Weighted clusters for a compass-type model on a bond-depleted kagome lattice, K = (−1, −0.2)

Spins 1/2 with Pauli matrices σ = (X, Y, Z) sit on an infinite kagome lattice with 1/3 of its bonds removed. Its 2D cell has nine sites (A1 to A6, B1 to B3), and A5(−1,1) is A5 shifted by (−1,1) cells. Each cell's twelve bonds form two symmetry classes:
class 1, K₁ = −1: x-bonds A1–B2, A3–B1, A6–B3; y-bonds A2–B1, A4–B2, A5–B3 (making three-site paths)
class 2, K₂ = −0.2: z-bonds A1–A2, A1–A5(−1,1), A2–A6(0,1), A3–A4(1,0), A3–A5, A4–A6 (making hexagons)
H = Σ K σᵞᵢσᵞⱼ counts each bond once. Here γ is the bond's own axis. Bound the ground-state energy per site, e.

Bounds are rounded outwards (lower ones down, upper ones up). Gaps and percentages come from the printed numbers.

Let k₁, k₂ be the means of ⟨σᵞσᵞ⟩ over each class. Then e = −(2/3)k₁ − (2/15)k₂. A symmetry that permutes the bonds' axes permutes X, Y and Z with them, by a rotation that includes time reversal if the permutation is odd. A site's half of its bonds splits by axis into anticommuting sums, with norms (0.5, 0.2) at A1 and (0.5, 0.5) at B1. Their squares add, so e ≥ −(2/3)√(0.5² + 0.2²) − (1/3)√(0.5² + 0.5²) ≥ −0.5948.

Any state bounds e from above. These repeat a unit along the given cell vectors, perhaps with commuting or disjoint gates on top, so that interval arithmetic can evaluate them on the infinite lattice.
optimized unit | repeated by | e ≤
nine unentangled spins | (1,0) (0,1) | −0.4714
nine spins with 12 commuting gates exp(−iθSᶻSᶻ), one a bond, in local axes | (1,0) (0,1) | −0.5071
one 15-site and one 12-site cluster | (1,0) (1,−3) | −0.5128
one 15-site and one 12-site cluster joined by five 4-site, one 3-site and one 2-site gate | (1,0) (1,−3) | −0.5141

For Anderson's cluster bound, spread one cell's total couplings, −6 for k₁ and −1.2 for k₂, over the matching terms in a cluster, to make an operator W. Averaged over its symmetry copies, ⟨W⟩ = 9e in the ground state, so e ≥ λ/9 for its lowest eigenvalue λ. The weights can be tuned, and other terms added with weights that cancel over equivalent places, since neither changes that average. These are six of 48 clusters tried with tuned weights, each the best trade-off of bound and simplicity in its size range, except V, picked as a weaker contrast:
I, B1 with its two neighbours and two further sites: B1, A2, A3, A1, A4(1,0)
II, B1 with its two neighbours and four further sites: B1, A2, A3, A5, A6(0,1), B3, B3(0,1)
III, a 9-site ring: A1, A2, B1, A3, A5, B3, A6, A4, B2
IV, B1 with its two neighbours and eight further sites: B1, A2, A3, A1, A4(1,0), A5, A6(0,1), B2, B2(1,0), A4, A1(1,0)
V, B1 with its two neighbours and eight further sites: B1, A2, A3, A1, A4(1,0), A5, A6(0,1), B2, B2(1,0), A4(0,1), A1(1,−1)
VI, a 9-site ring with three of its six neighbours: A1, A2, B1, A3, A5, B3, A6, A4, B2, A2(0,−1), A4(1,0), A5(−1,1)

The table has certified lower bounds on e, with the number of free weights in brackets. The gap is from a row's best bound to the best trial state's energy, relative to that energy's magnitude, 0.5141.
cluster | sites | bonds by class | equal weights | tuned weights | added pair terms | added four-site terms | gap | seconds
I | 5 | 2+2 | −0.5428 | none free | none free | none free | 5.6% | <0.1
II | 7 | 4+2 | −0.5874 | −0.5370 (1) | −0.5370 (3) | none free | 4.5% | 0.1
III | 9 | 6+3 | −0.5210 | −0.5210 (1) | −0.5210 (4) | not run | 1.3% | 0.1
IV | 11 | 6+4 | −0.5408 | −0.5296 (3) | −0.5296 (27) | not run | 3.0% | 2
V | 11 | 4+6 | −0.6389 | −0.5341 (3) | −0.5286 (19) | not run | 2.8% | 6
VI | 12 | 6+6 | −0.5340 | −0.5210 (2) | −0.5210 (14) | not run | 1.3% | 6
The 9 sites of III beat the 11 of IV by 0.0086.

Number the sites of III from 1 to 9. Equal weights put −1 for k₁ on 1–9, 2–3, 3–4, 5–6, 6–7, 8–9; −0.4 for k₂ on 1–2, 4–5, 7–8. Interval Cholesky factorization proves W ≥ −4.6887, so e ≥ −0.5210.

So −0.5210 ≤ e ≤ −0.5141, which is 0.0427 to 0.0496 below the unentangled state's −0.4714. Diagonalizing 9 sites with periods (1,0) (0,1) gives an uncertified −0.5161.
uncertified mean | optimum of cluster III | best trial state | difference × coefficient in e
k₁ | 0.6915 | 0.6954 | −0.0026
k₂ | 0.4495 | 0.3792 | 0.0094
The last column adds up to 0.0068, which differs from cluster III's gap of 0.0069 owing to rounding.

Retuning cluster III, without added terms, at other values of K₂ gives these bounds, beside its uncertified means:
K₂ | e ≥ | k₁ | k₂
−0.8 | −0.7687 | 0.56 | 0.75
−0.6 | −0.6737 | 0.61 | 0.68
−0.4 | −0.5899 | 0.65 | 0.58
0 | −0.4715 | 0.71 | −0.001
0.2 | −0.5210 | 0.69 | −0.45
0.6 | −0.6737 | 0.61 | −0.68
Used as a trial state at another K₂, the original ground state has energy e + ((2/3)k₂)(K₂ + 0.2), which can't be below that row's bound. Since e ≤ −0.5141, K₂ = 0 gives k₂ ≥ (−0.4715 + 0.5141)/(2/15) ≥ 0.319 and K₂ = −0.4 gives k₂ ≤ (−0.5899 + 0.5141)/(−2/15) ≤ 0.569.